An acceptor in a cubic valence band

The Luttinger parameters are γ₁ = 1, γ₂ = 0.05 and γ₃ = 0.35. With spin-3/2 matrices J, in effective atomic units, H = 0.5625p² − 0.05Σ_a p_a²J_a² − 0.35Σ_(a<b) p_ap_b(J_aJ_b + J_bJ_a) − 1/r. Enclose E, the lowest level with F_z = L_z + J_z ≡ 1/2 mod 4 and even parity, in the 3D continuum.

Bounds, including intermediate ones, are rounded outwards (lower ones down, upper ones up); even an exact value may get a small safety margin. Gaps and percentages come from the printed numbers.

The bands' inverse masses are 0.9 and 1.1 along [001], and 0.3 and 1.7 along [111]. The kinetic energy is ½p·Gp for a 12×12 matrix G, whose symmetric choice has eigenvalues −0.05944 (×4), 1.009 (×4), 1.95 (×2) and 2.15 (×2). The momenta commute, so −0.6iε_abc J_c + 0.4iε_abc J_c³ can be added to G_ab for free, which makes them 0.3 (×8), 2.1 (×2) and 2.7 (×2).

The kinetic energy is at least 0.1495p², and the sector's lowest Coulomb level has n = 1, so E ≥ −1/(2·0.299·1²) ≥ −1.6723. From above, the trial function e^(−λr) with nℓ, m, spin = 1s, 0, 1/2 has ⟨H⟩ = 0.5λ² − λ, and λ = 1 gives E ≤ −0.5.

To prove E ≥ ε, show that H − ε has no negative eigenvalue. For a share t of the kinetic energy, write H − ε = [t(p² + λ²)/2 − 1/r] + W. The bracket is diagonal in the Sturmians, which are Coulomb functions with the common exponent λ and ⟨1/r⟩ = 1. Its entries are tλn − 1, with n = radial nodes + ℓ + 1, so only the first few are negative. W is a sum of squares ‖Xψ‖². Projecting each Xψ on a few Sturmians can only lower it, and leaves a finite matrix (Bazley–Fox).

Take t = 0.29, λ = 2.5 and ε = −0.9063, so that W = ½p·(G − 0.29)p + 0.00005. Drop the last term, which is positive. Let c₁ to c₈ be ψ's coefficients on (nℓ, m, spin) = (1s, 0, 1/2), (2s, 0, 1/2), (3s, 0, 1/2), (3d, 2, −3/2), (3d, 1, −1/2), (3d, 0, 1/2), (3d, −1, 3/2), (3d, −2, −3/2). The bracket is nonnegative on all others, and on these it gives
  −0.275c₁² + 0.45c₂² + 1.175c₃² + 1.175c₄² + 1.175c₅² + 1.175c₆² + 1.175c₇² + 1.175c₈².
Projected on n ≤ 2, the term in p·(G − t)p adds
  0.6656(c₁ − (√3/3)c₃ + (80√3/213)c₄ − (10√6/213)c₆ + 1.138c₇ − (20√3/71)c₈)²
  + 1.231(c₄ − 0.7036c₅ + 0.3277c₆ − 0.4005c₇ + 0.1716c₈)²
  + 0.1531(c₅ − 2.145c₆ + 0.5626c₇ + 0.9707c₈)²
  + 0.1041(c₆ − 0.08075c₇ − 0.5074c₈)²
  + 0.02824(c₇ − 0.3031c₈)²
  + 0.01910(c₈)².
The sum has the diagonal 0.391, 0.450, 1.40, 2.69, 1.94, 2.12, 2.31, 1.56. Eliminating c₈ down to c₁ gives the pivots 1.56, 2.22, 1.96, 1.72, 2.28, 1.28, 0.450, 0.018. With no negative pivots, E ≥ −0.9063.

Now every square is projected on n ≤ N + 1 and ℓ ≤ max ℓ + 1. The upper bound is Rayleigh–Ritz's on n ≤ N, with its own λ, and both are checked in interval arithmetic.
N | max ℓ | functions | λ | t | lower | upper | gap/binding | seconds, given λ
1 | 0 | 1 | 2.4 | 0.298 | −0.88 | −0.50 | 0.54 | 0.1
2 | 1 | 2 | 2.4 | 0.29 | −0.87 | −0.50 | 0.52 | 0.1
3 | 2 | 8 | 2.4 | 0.25 | −0.754 | −0.678 | 0.11 | 0.1
5 | 4 | 29 | 3 | 0.16 | −0.721 | −0.7009 | 0.028 | 0.1
7 | 5 | 59 | 3 | 0.15 | −0.7135 | −0.7033 | 0.014 | 0.2
10 | 6 | 156 | 3 | 0.15 | −0.7091 | −0.70613 | 0.0042 | 0.3
14 | 7 | 268 | 4 | 0.088 | −0.70744 | −0.70640 | 0.0015 | 0.6
20 | 8 | 640 | 5 | 0.056 | −0.70685 | −0.70661 | 3.4e-4 | 3
The binding energy obeys 0.70661 ≤ −E ≤ 0.70685, and relative gaps use its lower end. The earlier lower bounds fall short of the best upper one by 137% (G's least eigenvalue) and 28% (the worked projection).

Keeping only the lowest angular momenta, at N = 14 and the same λ, with t searched afresh:
max ℓ | its weight in ψ at N = 20 (uncertified) | lower | upper
0 | 0.8492 | −0.95 | −0.49
2 | 0.1435 | −0.725 | −0.689
4 | 0.0066 | −0.7090 | −0.7042

The best Ritz function's moments (uncertified), with the first trial's in brackets, are ⟨1/r⟩ ≈ 1.41 (1.00), ⟨r⟩ ≈ 1.12 (1.50), ⟨p²⟩ ≈ 2.71 (1.00), ⟨J_z⟩ ≈ 0.499 (0.500) and ⟨J_z²⟩ ≈ 0.537 (0.250).

Other levels, bounded the same way:
sector | level | lower | upper | level − E ≥ | ≤
F_z ≡ 3/2 mod 4, even | 1 | −0.70721 | −0.70644 | −0.00060 | 0.00041
F_z ≡ 3/2 mod 4, odd | 1 | −0.26854 | −0.26844 | 0.43807 | 0.43841
F_z ≡ 1/2 mod 4, odd | 1 | −0.26854 | −0.26844 | 0.43807 | 0.43841

Varying a factor on γ₂ and γ₃:
factor | binding at least | at most
0.3 | 0.51242 | 0.51262
0.6 | 0.55498 | 0.55522
0.9 | 0.65111 | 0.65156
1 | 0.70661 | 0.70685